Anisotropic chiral Rabi model with a Stark term and a Kerr term: bounds on ⟨a†a⟩

A doublet (σz = ±1, σ₊ = σ₋† = |↑⟩⟨↓|) couples to untruncated oscillators a and b. In units of a's quantum,
H = a†a + b†b + 0.1σz − 0.5σz a†a + 0.25a†²a² + 0.8(aσ₊ + a†σ₋) + 0.2(b†σ₊ + bσ₋).
Enclose ⟨a†a⟩ in the lowest of the states that H connects to |0,0,↓⟩ (no quanta in a, none in b).

Bounds are rounded outwards (lower ones down, upper ones up), and pivots are rounded down. Widths come from the printed numbers.

aσ₊ annihilates |0,0,↓⟩, and b†σ₊ and a†σ₋ alternately generate |0,0,↓⟩, |0,1,↑⟩, |1,1,↓⟩, |1,2,↑⟩, |2,2,↓⟩, …. In this chain d(n) = ⟨n|H|n⟩ and β(n) = ⟨n−1|H|n⟩², counting sites from 0.
|j,j,↓⟩: d(2j) = j + j − 0.1 + 0.5j + 0.25j(j−1) = 0.25j² + 2.25j − 0.1, β(2j) = 0.64j.
|j,j+1,↑⟩: d(2j+1) = j + (j+1) + 0.1 − 0.5j + 0.25j(j−1) = 0.25j² + 1.25j + 1.1, β(2j+1) = 0.04(j+1).
Thus d = −0.1, 1.1, 2.4, 2.6, 5.4, 4.6, 8.9, 7.1, … and β = 0, 0.04, 0.64, 0.08, 1.28, 0.12, 1.92, 0.16, ….

The lowest state is a trial state for H + εa†a, whose lowest level therefore obeys E(ε) ≤ E(0) + ε⟨a†a⟩. So E(0) is needed from above, and E(±ε) from below. The state ψ = (50, −10, 3) has Σψ² = 2609 and Σdψ² = −250 + 110 + 21.6 = −118.4, and the links subtract 2(500√0.04 + 30√0.64) ≥ 248, so ⟨H⟩ ≤ (−118.4 − 248)/2609 ≤ −0.1404. Its own value of a†a, (9)/2609 ≈ 0.00345, is no bound.

For ε = 0.05, d(2j) = 0.25j² + 2.3j − 0.1 and d(2j+1) = 0.25j² + 1.3j + 1.1. For any weight q > 0, a link can lower the energy by at most qψ(n)² + (β/q)ψ(n−1)², by a completed square. So H ≥ diag R, with R(n) = d(n) − q(n) − β(n+1)/q(n+1) and q(0) = 0. The weights q(2j) = 2j and q(2j+1) = j+1 give
R(2j) = 0.25j² + 2.3j − 0.1 − 2j − 0.04 = 0.25j² + 0.3j − 0.14,
R(2j+1) = 0.25j² + 1.3j + 1.1 − (j+1) − 0.32 = 0.25j² + 0.3j − 0.22.
Beyond site 3, R(n) ≥ R(5) = 1.38 ≥ x = −0.1405, so there the pivots of H − x, eliminated inwards by p(n) = d(n) − x − β(n+1)/p(n+1), are at least q(n). From q(4) = 4, rounding down:
p(3): 2.7905 − 1.28/4 → 2.4705
p(2): 2.5905 − 0.08/2.4705 → 2.5581
p(1): 1.2405 − 0.64/2.5581 → 0.9903
p(0): 0.0405 − 0.04/0.9903 → 0.0001
All are positive, so E(0.05) ≥ −0.1405.

For ε = −0.05, d(2j) = 0.25j² + 2.2j − 0.1 and d(2j+1) = 0.25j² + 1.2j + 1.1. The same q gives R(2j) = 0.25j² + 0.2j − 0.14 and R(2j+1) = 0.25j² + 0.2j − 0.22. Beyond site 3, R(n) ≥ R(5) = 1.18 ≥ x = −0.1409, and from q(4) = 4:
p(3): 2.6909 − 1.28/4 → 2.3709
p(2): 2.4909 − 0.08/2.3709 → 2.4571
p(1): 1.2409 − 0.64/2.4571 → 0.9804
p(0): 0.0409 − 0.04/0.9804 → 0.0001
So E(−0.05) ≥ −0.1409.

Hence ⟨a†a⟩ ≥ (−0.1405 + 0.1404)/0.05 = −0.002 (which is trivial) and ⟨a†a⟩ ≤ (−0.1404 + 0.1409)/0.05 = 0.01. With more digits in the energies, and ⟨a†a⟩ ≈ 0.00406 as the scale:
last site kept | ε | lower | upper | width/⟨a†a⟩
1 | ±0.1 | −0.11 | 0.11 | 54
1 | ±0.01 | −1.09 | 1.09 | 537
1 | ±0.001 | −10.9 | 10.9 | 5369
3 | ±0.1 | 0.00371 | 0.00444 | 0.18
3 | ±0.01 | 0.0025 | 0.0057 | 0.79
3 | ±0.001 | −0.012 | 0.020 | 7.9
6 | ±0.1 | 0.00386 | 0.00428 | 0.10
6 | ±0.01 | 0.004041 | 0.004083 | 0.010
6 | ±0.001 | 0.0040595 | 0.0040639 | 0.0011

The curvature −E″(0) ≈ 0.0041 adds about 0.0041|ε| to the width at small ε, while errors in the energies are divided by |ε|. From the row with last site 6 and ε = ±0.001, 0.0040595 ≤ ⟨a†a⟩ ≤ 0.0040639.